Moment bounds for a ligand-centred triangle of three spin-1 ions, with an extra electron

The cluster has eight orbitals and 11 electrons, with model parameters in eV:
- ions A, B and C: orbitals d₁ and d₂ at ε = −8; U = 6, J = 1
- ligand L: orbitals x and y at ε = −6; U = 3, J = 0.6
Each atom has Σ εᵢnᵢ + U Σ nᵢ↑nᵢ↓, plus Kanamori's (U − 5J/2)nᵢnⱼ − 2J Sᵢ·Sⱼ + J(c†ᵢ↑c†ᵢ↓cⱼ↓cⱼ↑ + h.c.) for each pair of its orbitals. The hopping −t Σσ (c†ᵢσ cⱼσ + h.c.) has t = 0.6 for A(d₁)–L(x); t = −0.3 for B(d₁)–L(x) and C(d₁)–L(x); t = 0.52 for B(d₁)–L(y); t = −0.52 for C(d₁)–L(y).

E(S) is this finite model's lowest energy with total spin S, measured from −49 eV, the rounded minimum without hopping. Do high-degree operators on single atoms or bilinears between atoms give the better lower bound?

Bounds are rounded outwards (lower ones down, upper ones up). Gaps and percentages come from the printed numbers, and those marked ≤ are rounded up.

Writing n(s) for n electrons with spin s, the interacting atoms have these lowest energies at and near their fillings:
- A, B and C: 1(1/2) at −8; 2(0) at −11; 2(1) at −13; 3(1/2) at −11; 4(0) at −6
- L: 2(0) at −9.6; 2(1) at −10.8; 3(1/2) at −12; 4(0) at −12

Without hopping, a lowest state has 2(1) on A, 2(1) on B, 3(1/2) on C and 4(0) on L, at −13 − 13 − 11 − 12. With it, numerical eigenvectors give E(1/2) ≤ −0.40196, E(3/2) ≤ −0.43881 and E(5/2) ≤ −0.47342. For certified lower bounds we minimize ⟨H⟩ over symmetric moments that make ⟨X†Y⟩ positive semidefinite for X and Y in one list for the whole cluster, in a state annihilated by Σnᵢ − 11, by the total Sᶻ − S and S⁺, and by operators that lead to an impossible sector. The list always has 1, c, c† and the bilinears within each atom.

One route adds the bilinears between atoms, which gives the D, Q and G conditions. The other makes each interacting atom's density matrix positive, and adds the spin-½ parts of its cubic operators c†cc and quintic ones c†c†ccc, with adjoints, in which just one orbital, a hopping one, appears an odd number of times. For example, with A's orbitals numbered in order, the commutator of c₁↑ with that atom's energy is −8c₁↑ + 6n₁↓c₁↑ + 3n₂↑c₁↑ + 4n₂↓c₁↑ − S⁻₂c₁↓ + c†₁↓c₂↓c₂↑. Spin dressing adds Sᶻc↑ + S⁻c↓, with an ion's spin and another atom's hopping electron.

constraints | moments for each S | seconds | E(1/2) ≥ | E(3/2) ≥ | E(5/2) ≥ | gap/|E(5/2)|
atomic density matrices | 286, 286, 286 | 0.6 | −0.811 | −0.724 | −0.4823 | 1.9%
those + cubic | 718, 718, 718 | 3.2 | −0.577 | −0.558 | −0.4776 | 0.88%
those + cubic + quintic | 1726, 1726, 1726 | 33 | −0.555 | −0.5319 | −0.4776 | 0.88%
DQG | 822, 822, 822 | 4.4 | −1.295 | −1.291 | −0.47343 | ≤0.01%
DQG + atomic density matrices | 844, 844, 844 | 11 | −0.527 | −0.4931 | −0.47343 | ≤0.01%
both routes | 2140, 2140, 2140 | 82 | −0.508 | −0.4738 | −0.47343 | ≤0.01%
both + spin dressing | 2941, 2941, 2941 | 315 | −0.4712 | −0.4600 | −0.47343 | ≤0.01%

For the sextet, which hopping takes down to −0.473 eV, DQG ends within 0.01 meV, while the atomic route leaves 4.18 meV. The trial states put the quartet 34.61 meV above the sextet, and the table proves at least 13.42 meV. These are some uncertified optimal moments for S = 5/2, each rounded on its own, where a hop is Σσ (c†c + h.c.).

mean of | first row | with cubic | DQG | last row | trial state, symmetrized
electrons in A(d₁) | 1.191 | 1.395 | 1.394 | 1.394 | 1.394
electrons in A(d₂) | 1.203 | 1.000 | 1.000 | 1.000 | 1.000
electrons in B(d₁) | 1.191 | 1.395 | 1.394 | 1.394 | 1.394
electrons in B(d₂) | 1.209 | 1.000 | 1.000 | 1.000 | 1.000
electrons in C(d₁) | 1.191 | 1.395 | 1.394 | 1.394 | 1.394
electrons in C(d₂) | 1.209 | 1.000 | 1.000 | 1.000 | 1.000
electrons in L(x) | 1.903 | 1.907 | 1.909 | 1.909 | 1.909
electrons in L(y) | 1.903 | 1.907 | 1.909 | 1.909 | 1.909
spin squared on A | 1.508 | 1.506 | 1.507 | 1.507 | 1.507
spin squared on B | 1.500 | 1.506 | 1.507 | 1.507 | 1.507
spin squared on C | 1.500 | 1.506 | 1.507 | 1.507 | 1.507
hop A(d₁)–L(x) | 0.483 | 0.471 | 0.469 | 0.469 | 0.469
hop B(d₁)–L(x) | −0.242 | −0.236 | −0.235 | −0.235 | −0.235
hop B(d₁)–L(y) | 0.419 | 0.408 | 0.406 | 0.406 | 0.406
hop C(d₁)–L(x) | −0.242 | −0.236 | −0.235 | −0.235 | −0.235
spin product of A and B | 0.619 | 0.620 | 0.622 | 0.622 | 0.622

Scaling every hopping changes the comparison as follows.

S | factor | E(S) ≤ | with cubic | gap | DQG | gap
1/2 | 0.25 | −0.0279 | −0.0383 | 37% | −1.019 | 3552%
1/2 | 0.5 | −0.1089 | −0.1515 | 39% | −1.075 | 887%
1/2 | 2 | −1.4069 | −1.918 | 36% | −2.114 | 50%
1/2 | 4 | −4.7143 | −5.759 | 22% | −5.054 | 7.2%
3/2 | 0.25 | −0.0306 | −0.0372 | 22% | −1.019 | 3230%
3/2 | 0.5 | −0.1195 | −0.1468 | 23% | −1.075 | 800%
3/2 | 2 | −1.4211 | −1.878 | 32% | −2.072 | 46%
3/2 | 4 | −4.5440 | −5.339 | 17% | −4.708 | 3.6%
5/2 | 0.25 | −0.033431 | −0.033493 | 0.19% | −0.033433 | ≤0.01%
5/2 | 0.5 | −0.12995 | −0.13070 | 0.58% | −0.12996 | ≤0.01%
5/2 | 2 | −1.50911 | −1.5123 | 0.21% | −1.50912 | ≤0.01%
5/2 | 4 | −4.08978 | −4.09071 | 0.023% | −4.08979 | ≤0.01%